Bounds on the lowest ²Σu⁺ and ⁴Σu⁺ levels of Li₂H₂⁵⁺ (line, R = 2 bohr)

Three electrons move in the continuum around fixed nuclei: H(1), Li(1), Li(2) and H(2) lie on a line in that order, with spacing R, where R = 2. In atomic units Ĥ = h₁ + h₂ + h₃ + 1/r₁₂ + 1/r₁₃ + 1/r₂₃, with h = −∇²/2 − 1/r_H(1) − 3/r_Li(1) − 3/r_Li(2) − 1/r_H(2). Energies omit the nuclear repulsion, 2·3/2 + 9/2 + 2·3/4 + 1/6 ≈ 9.167. The point group is D∞h, of whose rotations about the z axis only multiples of 45° are used to sort the states. In each of the sectors ²Σu⁺ (transforming like z) and ⁴Σu⁺, the levels are E₀ ≤ E₁ ≤ …, with each multiplet counted once. Enclose E₀.

Bounds are rounded outwards (lower ones and ρ down, upper ones up). Percentage gaps come from the printed numbers.

The simplest bound unites the centres. With the hydrogen-like g_A = −∇²/2 − 8/r_A, h = (1/8)g_H(1) + (3/8)g_Li(1) + (3/8)g_Li(2) + (1/8)g_H(2), so dropping the repulsion and filling each g's shells gives at least −72 for doublets (1s² 2s) and −48 for quartets (1s 2s 2p). The states of h below −1.63 are counted by the eigenvalues above 1 of its Birman–Schwinger kernel. Expanding that in 2024 Sturmians, with a bound on the rest, shows that eigenvalue number 24 is at most 0.967, so there are only 23: 5×σg + 4×σu + 3×πu + 2×πg + δg + δu. Gaussian orbitals |i⟩ approximate those, and 2×σg + 2×σu + πu + πg more allow for correlation. Bounds on their residuals prove h ≥ Σ eᵢ|i⟩⟨i| − 1.63(1 − P), where P projects on all 31. These are the main ones used below, with their radius about the centre of charge, their mean inverse distance from each kind of centre (which shows where they sit) and their e:

orbital | √⟨r²⟩ | ⟨1/r_H(1)⟩ | ⟨1/r_Li(1)⟩ | e
1σg | 1.11 | 0.37 | 1.71 | −6.849
1σu | 1.15 | 0.38 | 1.80 | −6.669
2σg | 1.42 | 0.39 | 0.88 | −3.539
1πu | 1.57 | 0.33 | 0.70 | −3.333
3σg | 2.3 | 0.49 | 0.63 | −3.070
2σu | 2.6 | 0.61 | 0.57 | −3.064
1πg | 1.9 | 0.36 | 0.66 | −2.764
4σg | 2.7 | 0.55 | 0.49 | −2.355
1δg | 2.3 | 0.29 | 0.47 | −2.167
5σg | 3.6 | 0.31 | 0.41 | −1.781

Without repulsion a configuration has its bare energy, the sum of its e. Bazley's projection restores part of the repulsion: by Cauchy–Schwarz, 1/r₁₂ is at least the operator that is (Q r₁₂ Q)⁻¹ on a set Q of orbital pairs and 0 elsewhere. One use of it is to split Ĥ into pairs, as half the sum of hᵢ + hⱼ + 2/rᵢⱼ. Each term is then above −12.507 (³Σu⁺) as a triplet and −12.521 (¹Σg⁺) as a singlet. That gives (3/4)(−12.507 − 12.521) ≥ −18.771 for doublets, which have on average 3/2 pairs of each kind, and (3/2)(−12.507) ≥ −18.761 for quartets, whose three pairs are all triplets. With the three projected repulsions kept together, a state with an electron outside P is only known to lie above the other two electrons' bound plus that electron's −1.63. That is a ceiling on the bounds, at −13.039 − 1.63 = −14.669 for doublets and −13.009 − 1.63 = −14.639 for quartets. With all pairs in Q, the sectors with the lowest bounds are:

sector | lowest configuration | bare | configurations | E₀ ≥
²Σu⁺ | (1σg)² 1σu | −6.849 − 6.849 − 6.669 = −20.367 | 757 | −17.789
²Σg⁺ | 1σg (1σu)² | −6.849 − 6.669 − 6.669 = −20.187 | 758 | −17.580
²Πu | (1σg)² 1πu | −6.849 − 6.849 − 3.333 = −17.031 | 974 | −15.152
²Πg | 1σg 1σu 1πu | −6.849 − 6.669 − 3.333 = −16.851 | 972 | −15.085
²Δg | (1σg)² 1δg | −6.849 − 6.849 − 2.167 = −15.865 | 591 | ceiling
⁴Σu⁺ | 1σg 1σu 2σg | −6.849 − 6.669 − 3.539 = −17.057 | 312 | −15.274
⁴Σg⁺ | 1σg 1σu 2σu | −6.849 − 6.669 − 3.064 = −16.582 | 302 | −15.172
⁴Πg | 1σg 1σu 1πu | −6.849 − 6.669 − 3.333 = −16.851 | 456 | −15.137
⁴Πu | 1σg 1σu 1πg | −6.849 − 6.669 − 2.764 = −16.282 | 447 | −14.705
⁴Δu | 1σg 1σu 1δg | −6.849 − 6.669 − 2.167 = −15.685 | 266 | ceiling

The next bare energies in ²Σu⁺ are 1σg 1σu 2σg at −17.057, (1σg)² 2σu at −16.762 and 1σg 1σu 3σg at −16.588. The next bare energies in ⁴Σu⁺ are 1σg 1σu 3σg at −16.588, 1σg 1σu 4σg at −15.873 and 1σg 1σu 5σg at −15.299. With Q limited to pairs of the lowest orbitals (59 s in all), the ceiling and the first two levels' bounds are:

orbitals | ²Σu⁺ ceiling | E₀ ≥ | E₁ ≥ | ⁴Σu⁺ ceiling | E₀ ≥ | E₁ ≥
2 | −14.692 | −18.011 | −16.572 | −14.662 | −16.572 | −16.103
3 | −14.685 | −17.984 | −16.120 | −14.651 | −16.092 | −15.377
5 | −14.684 | −17.981 | −16.119 | −14.651 | −16.092 | −15.377
7 | −14.682 | −17.948 | −15.376 | −14.650 | −15.376 | −15.342
11 | −14.678 | −17.930 | −15.286 | −14.646 | −15.335 | −15.146
23 | −14.677 | −17.915 | −15.263 | −14.645 | −15.314 | −15.130
27 | −14.672 | −17.867 | −15.238 | −14.641 | −15.286 | −15.093
31 | −14.669 | −17.789 | −15.226 | −14.639 | −15.274 | −15.075

For a normalized ψ of K symmetrized correlated Gaussians, λ = ⟨Ĥ⟩ is an upper bound and r = (Ĥ − λ)ψ is the residual. If λ < ρ ≤ E₁, then (Ĥ − E₀)(Ĥ − ρ) ≥ 0, which gives Temple's E₀ ≥ λ − ‖r‖²/(ρ − λ). Even with half its kinetic energy, h is certified to stay above −13.9. So with T the electrons' kinetic energy and any s > 0, Ĥ + c ≥ (T + s)/2 for c = 41.7 + s/2. Dividing the product by Ĥ + c discounts the residual's short wavelengths, and gives the weighted bound E₀ ≥ λ − μ(ρ + c)/(ρ − λ) for a certified μ ≥ 2⟨r|(T + s)⁻¹|r⟩. Both norms are rounded up far enough to cover the rounding of λ.

²Σu⁺ has ρ = −15.226, s = 10 and c = 46.7:

K | λ | ‖r‖² | μ | Temple's bound | weighted bound | seconds
2 | −16.797 | 60.0 | 1.21 | −55.0 | −41.039 | 0.2
4 | −17.403 | 46.8 | 0.391 | −39.0 | −23.056 | 0.5
8 | −17.568 | 31.4 | 0.121 | −31.0 | −19.195 | 1.0
16 | −17.618 | 19.6 | 0.0319 | −25.82 | −18.038 | 2.8
32 | −17.630 | 11.6 | 0.00843 | −22.46 | −17.741 | 7.7
64 | −17.6345 | 5.07 | 0.00180 | −19.74 | −17.6581 | 30
128 | −17.63524 | 2.86 | 0.000400 | −18.83 | −17.64047 | 110

In the last row ρ − λ = 2.40924, so the weighted bound subtracts 0.000400·31.474/2.40924 ≤ 0.00523.

⁴Σu⁺ has ρ = −15.075, s = 10 and c = 46.7:

K | λ | ‖r‖² | μ | Temple's bound | weighted bound | seconds
2 | −14.798 | 46.7 | 0.399 | no bound | no bound | 0.2
4 | −14.941 | 30.6 | 0.115 | no bound | no bound | 0.5
8 | −14.998 | 22.0 | 0.0576 | no bound | no bound | 1.0
16 | −15.200 | 21.2 | 0.0636 | −184.8 | −31.291 | 2.8
32 | −15.233 | 13.2 | 0.0220 | −98.8 | −19.637 | 7.6
64 | −15.243 | 7.25 | 0.00530 | −58.4 | −16.241 | 26
128 | −15.246 | 3.51 | 0.00108 | −35.8 | −15.446 | 98

In the last row ρ − λ = 0.171, so the weighted bound subtracts 0.00108·31.625/0.171 ≤ 0.200.

Here are the lower bounds together. In brackets is each one's gap to the best upper bound, relative to the ionization energy (the ion's ground energy, from a separate trial function, less this level's upper bound: −13.029 + 17.635 = 4.606 for ²Σu⁺) and the mean electron repulsion (1.552 for ⁴Σu⁺).

method | ²Σu⁺ | ⁴Σu⁺
united centres | −72 (1180%) | −48 (2110%)
bare | −20.367 (59%) | −17.057 (117%)
pairs | −18.771 (25%) | −18.761 (226%)
Bazley, 31 orbitals | −17.789 (3.3%) | −15.274 (1.8%)
Temple | −18.83 (26%) | −35.8 (1324%)
weighted | −17.64047 (0.11%) | −15.446 (13%)
E₀ ∈ | [−17.64047, −17.63524] | [−15.274, −15.246]

⁴Σu⁺ − ²Σu⁺ is in [2.36124, 2.39447], and the first row whose bound on ⁴Σu⁺ proves that order is "bare". Adding at least 9.166 for the centres puts ²Σu⁺ above −8.475, at least 3.247 above separated ground-state Li⁺ + Li²⁺ + H⁺ + H⁺ (at most −(3 − 5/16)² − 9/2 ≤ −11.722, by a screened 1s² trial function). Adding at least 9.166 for the centres puts ⁴Σu⁺ above −6.108, at least 3.392 above separated ground-state Li²⁺ + Li²⁺ + H + H⁺ (−9/2 − 9/2 − 1/2 = −9.5). The lowest doublet is ²Σu⁺, as the same methods give ²Σg⁺ ≥ −17.580, ²Πu ≥ −15.152, ²Πg ≥ −15.085 and at least −14.669 in every other sector. The lowest quartet is ⁴Σu⁺, as the same methods give ⁴Σg⁺ ≥ −15.172, ⁴Πg ≥ −15.137, ⁴Πu ≥ −14.705 and at least −14.639 in every other sector. The last trial functions have these means, which are not bounds (Σ runs over the electrons or their pairs, and equivalent centres are averaged):

state | kinetic energy | r₁₂ | Σ1/rᵢⱼ | Σ1/r_H(1) | Σ1/r_Li(1)
²Σu⁺ | 11.555 | 1.68 | 2.569 | 1.120 | 4.920
⁴Σu⁺ | 10.157 | 2.35 | 1.552 | 1.331 | 4.049